Exactly solvable pieces for the spin-2 Heisenberg model on the square lattice with third-neighbour bonds, J = (1, 1/3)

Spins 2 sit on the infinite square lattice with third-neighbour bonds. Its 2D cell has one site (A), and A(1,0) is A shifted by (1,0) cells. Each cell's four bonds form two symmetry classes:
class 1, J₁ = 1: A–A(1,0), A–A(0,1) (first neighbours, making a connected net)
class 2, J₂ = 1/3: A–A(2,0), A–A(0,2) (third neighbours, making separate nets)
H = Σ J Sᵢ·Sⱼ counts each bond once, with ħ = 1. Bound the ground-state energy per site, e.

Decimal bounds are rounded outwards (lower ones down, upper ones up). Gaps and percentages come from the printed numbers.

Let cₖ be the mean of ⟨S·S⟩ over class k. The classes have 2 and 2 bonds per site, so e = 2c₁ + (2/3)c₂. An operator inequality on a small piece, averaged over its symmetry copies, constrains c₁ and c₂ in any state. Minimizing e under such constraints gives a lower bound. A piece's sites are numbered as listed, and a sum of spins shares its letter with its quantum number.

Single bonds allow −6 ≤ c₁, c₂ ≤ 4, so e ≥ −16, with the optimum c = (−6, −6).

Stars.
(a) On the four-arm star {A, A(1,0), A(−1,0), A(0,1), A(0,−1)}, K = S₂+S₃+S₄+S₅ and T = S₁+K give S₁·K = (1/2)T(T+1) − (1/2)K(K+1) − 3, with minimum −18 at (K, T) = (8, 6) (next −16 at (7, 5), then −14 at (6, 4)). Its four bonds of class 1 give 4c₁ ≥ −18, which the last optimum's −24 violates.
(b) On the eight-arm star {A, A(1,0), A(−1,0), A(0,1), A(0,−1), A(2,0), A(−2,0), A(0,2), A(0,−2)}, K = S₂+…+S₉ and T = S₁+K give S₁·K = (1/2)T(T+1) − (1/2)K(K+1) − 3, with minimum −34 at (K, T) = (16, 14) (next −32 at (15, 13), then −30 at (14, 12)). Its bonds 1–2, 1–3, 1–4, 1–5 (class 1) and 1–6, 1–7, 1–8, 1–9 (class 2) give 4c₁ + 4c₂ ≥ −34, which the last optimum's −48 violates.
By (a) and (b), e = (1/3)(4c₁) + (1/6)(4c₁ + 4c₂) ≥ −6 − 17/3 = −35/3, now at c = (−9/2, −4).

Simplices.
(c) On the triangle {A, A(1,0), A(−1,0)}, T = S₁+S₂+S₃ gives S₁·S₂ + S₁·S₃ + S₂·S₃ = (1/2)T(T+1) − 9, with minimum −9 at T = 0 (next −8 at 1, then −6 at 2). Its bonds 1–2, 1–3 (class 1) and 2–3 (class 2) give 2c₁ + c₂ ≥ −9, which the last optimum's −13 violates.
By (a) and (c), e = (1/6)(4c₁) + (2/3)(2c₁ + c₂) ≥ −3 − 6 = −9, now at c = (−9/2, 0).

Complete multipartite pieces.
(d) On the square {A, A(1,0), A(−1,0), A(2,0)} (opposite corners first), K = S₁+S₂, L = S₃+S₄ and T = K+L give K·L = (1/2)T(T+1) − (1/2)L(L+1) − (1/2)K(K+1), with minimum −20 at (K, L, T) = (4, 4, 0) (next −19 at (4, 4, 1)). Its bonds 1–3, 2–4 (class 1) and 1–4, 2–3 (class 2) give 2c₁ + 2c₂ ≥ −20, which the last optimum's −9 satisfies.
They gain nothing, as c = (−9/2, 0) still satisfies all 3 inequalities kept for these pieces. The others are 4c₁ ≥ −20, from equal weights on the square {A, A(1,1), A(1,0), A(0,1)} (opposite corners first); and 4c₂ ≥ −20, from equal weights on the square {A, A(2,2), A(2,0), A(0,2)} (opposite corners first).

Pieces with weighted inner bonds.
(e) On the bow tie {A, A(1,0), A(−1,0), A(0,1), A(0,−1)}, K = S₂+S₃, L = S₄+S₅, M = K+L and T = S₁+M give 3S₁·M + 2S₄·S₅ + 2S₂·S₃ = (3/2)T(T+1) − (3/2)M(M+1) + L(L+1) + K(K+1) − 33, with minimum −42 at (K, L, M, T) = (2, 2, 4, 2), (2, 3, 5, 3) and (3, 3, 6, 4) (next −40), up to swapping like groups of sites. Its bonds 1–2, 1–3, 1–4, 1–5 (class 1) and 2–3, 4–5 (class 2), counted with their weights, give 12c₁ + 4c₂ ≥ −42, which the last optimum's −54 violates.
By (e), e = (1/6)(12c₁ + 4c₂) ≥ −7, now at c = (−7/2, 0).

Trial states give upper bounds.
Point the spins in a plane, and turn them by 225° and 225° per cell along the two axes. Then c₁ = 4cos 135° and c₂ = 4cos 90°, so e ≤ −5.6568.
Put A up, reversing with each step along the first or second axis. Then 2 of 2 and 0 of 2 bonds are antiparallel, so c = (−4, 4) and e ≤ −16/3 < −5.3333.
On each antiparallel bond, with i up and j down, now apply exp(−2iθ SˣᵢSʸⱼ), and write s = sin θ, u = cos θ. These gates commute, and a partner of spin S shortens a site's mean spin by u^(2S). Summing 2S over a site's partners gives m = 16. With g = uᵐ⁻¹, a gated bond's ⟨S·S⟩ is multiplied by gᵢgⱼ + s(gᵢ + gⱼ), and any other's by u^(2S) for each partner that its ends don't share:
  c₁ = −4u³⁰ − 8su¹⁵
  c₂ = 4u²⁴
At s = 0.09, c ≈ (−4.21801, 3.62806) and e ≤ −6.0173.
Or isolate the square {A, A(1,1), A(1,0), A(0,1)}, repeated by (2,0) and (0,2). Rotation-averaged ground states make all other bonds vanish. On {A, A(1,1), A(1,0), A(0,1)}, the levels are those of (d). So e ≤ (−20)/4 = −5.

Each row keeps the pieces above it, except in the last column. Gaps run from the exact fractions above to the −6.0173 of the gated state, relative to its magnitude.
pieces added | inequalities kept for these pieces (the strongest for each left side) | e ≥ | gap | e ≥ from these and single bonds
single bonds | 4 | −16.0000 | 166% | −16.0000
stars | 7 | −11.6667 | 94% | −11.6667
simplices | 1 | −9.0000 | 50% | −10.0000
complete multipartite pieces | 3 | −9.0000 | 50% | −13.3334
pieces with weighted inner bonds | 65 | −7.0000 | 16% | −7.0000
The last column also rests on:
  for simplices, e = (2/3)c₁ + (2/3)(2c₁ + c₂) ≥ −4 − 6 = −10
  for complete multipartite pieces, e = (1/3)(2c₁ + 2c₂) + (1/3)(4c₁) ≥ −20/3 − 20/3 = −40/3
Of the inequalities kept in all rows together, 69 aren't printed above, as no bound in the table needs them.

So −7.0000 ≤ e ≤ −6.0173. With e ≤ −6.0173, single bonds and the lettered inequalities force −4.500 ≤ c₁ ≤ −1.008.

Varying J₂ alone also uses:
  4c₂ ≥ −18, from equal weights on the four-arm star {A, A(2,0), A(−2,0), A(0,2), A(0,−2)}
  8c₁ + 2c₂ ≥ −28, from weights 2 (1–2, 1–3, 1–4, 1–5) and 1 (2–3, 4–5) on the bow tie {A, A(1,0), A(−1,0), A(0,1), A(0,−1)}
  20c₁ + 12c₂ ≥ −78, from weights 3 (1–2, 1–3, 1–4, 1–5, 1–6, 1–7, 1–8, 1–9) and 2 (2–3, 4–5, 6–7, 8–9) on the four-triangle windmill {A, A(1,0), A(2,0), A(−1,0), A(−2,0), A(0,1), A(0,2), A(0,−1), A(0,−2)}
The bound is then a broken line:
J₂ | optimal c | e ≥
0 to 1/4 | (−9/2, 4) | −9 + 8J₂
1/4 to 1/3 | (−7/2, 0) | −7
1/3 to 3/5 | (−3, −3/2) | −6 − 3J₂
3/5 to 2 | (−6/5, −9/2) | −12/5 − 9J₂